Counting the bound states of a Morse-like well

(a) A particle on the line has H = −d²/dx² + V with V = e^(−3x) − 2e^(−x) (ħ²/2m = 1). How many levels E₀ < E₁ < … lie below the continuum? Also enclose the highest of them.
(b) As in (a), with V = 2e^(−3x) − 2e^(−x).

Bounds are rounded outwards (lower ones down, upper ones up). Gaps and percentages come from the rounded numbers as printed.

(a) Put y = e^(−x) > 0, so that y′ = −y and V = y³ − 2y. The continuum starts at 0, which is also the min–max value of any level that doesn't exist.

The Morse potential V₀ = 4y² − 6y has levels eₙ = −(1 − n)² for n < 1, and a continuum from 0. Since
  V − V₀ = y³ − 4y² + 4y = y(y − 2)² ≥ 0
min–max gives E₁ ≥ 0. So there is at most one level.

Take ψ = φ = √y·e^(−3y/2), so that ψ′/φ = 3y/2 − 1/2. Averaging over the normalized φ², ⟨yⁿ⁺¹⟩/⟨yⁿ⟩ = (n + 1)/3, so ⟨y⟩ = 1/3, ⟨y²⟩ = 2/9 and ⟨y³⟩ = 2/9. Then
  kinetic = ⟨9y²/4 − 3y/2 + 1/4⟩ = 1/2 − 1/2 + 1/4 = 1/4
  potential = ⟨y³ − 2y⟩ = 2/9 − 2/3 = −4/9
and E₀ ≤ 1/4 − 4/9 = −7/36 < −0.194. That is below 0, so the count is exactly one.

For real W(x), integrating ‖ψ′ + Wψ‖² by parts gives H = A†A + U, with A = d/dx + W and U = V + W′ − W². As A†A ≥ 0, E₀ ≥ inf U, and a number lies under U if the difference can be written with no negative term. With W = by + a, U = y³ − b²y² − (2ab + b + 2)y − a², and inf U is largest near a = 0.543 and b = −1.28. For W = 11/20 − 13y/10,
  W′ = 13y/10 and W² = 169y²/100 − 143y/100 + 121/400
  U = y³ − 169y²/100 + 73y/100 − 121/400
  U + 121/400 = y³ − 169y²/100 + 73y/100 = y(y − 169/200)² + 639y/40000 ≥ 0
so E₀ ≥ −121/400 > −0.303.

So −0.303 ≤ E₀ ≤ −0.194, a gap of 55% of its binding energy. Numerically (uncertified) E₀ ≈ −0.1990. On the same scale the lower bound misses it by 52%, and the upper by 2.5%.

(b) Put y = e^(−x) > 0, so that y′ = −y and V = 2y³ − 2y.

The Morse potential V₀ = 4y² − 6y has levels eₙ = −(1 − n)² for n < 1, and a continuum from 0. Since
  V − V₀ = 2y³ − 4y² + 4y = 2y(y − 1)² + 2y ≥ 0
min–max gives E₁ ≥ 0. So there is at most one level.

Take ψ = (1 + 2y)φ with φ = y^(1/4) e^(−5y/2), so that ψ′/φ = 5y² − 1/4. Averaging over the normalized φ², ⟨yⁿ⁺¹⟩/⟨yⁿ⟩ = (2n + 1)/10, so ⟨y⟩ = 1/10, ⟨y²⟩ = 3/100, ⟨y³⟩ = 3/200, ⟨y⁴⟩ = 21/2000 and ⟨y⁵⟩ = 189/20000. Then
  norm = ⟨4y² + 4y + 1⟩ = 3/25 + 2/5 + 1 = 38/25
  kinetic = ⟨25y⁴ − 5y²/2 + 1/16⟩ = 21/80 − 3/40 + 1/16 = 1/4
  potential = ⟨8y⁵ + 8y⁴ − 6y³ − 8y² − 2y⟩ = 189/2500 + 21/250 − 9/100 − 6/25 − 1/5 = −463/1250
and E₀ ≤ (1/4 − 463/1250)/(38/25) = −301/3800 < −0.0792. That is below 0, so the count is exactly one.

With W = by + a, U = 2y³ − b²y² − (2ab + b + 2)y − a², and inf U is largest near a = 0.377 and b = −1.52. For W = 3/8 − 3y/2,
  W′ = 3y/2 and W² = 9y²/4 − 9y/8 + 9/64
  U = 2y³ − 9y²/4 + 5y/8 − 9/64
  U + 3/20 = 2y³ − 9y²/4 + 5y/8 + 3/320 = 2y(y − 7/12)² + (1/12)(y − 1/3)² + 1/8640 ≥ 0
so E₀ ≥ −3/20 = −0.15.

So −0.1500 ≤ E₀ ≤ −0.0792, a gap of 89% of its binding energy. Numerically (uncertified) E₀ ≈ −0.07985. On the same scale the lower bound misses it by 88%, and the upper by 0.81%.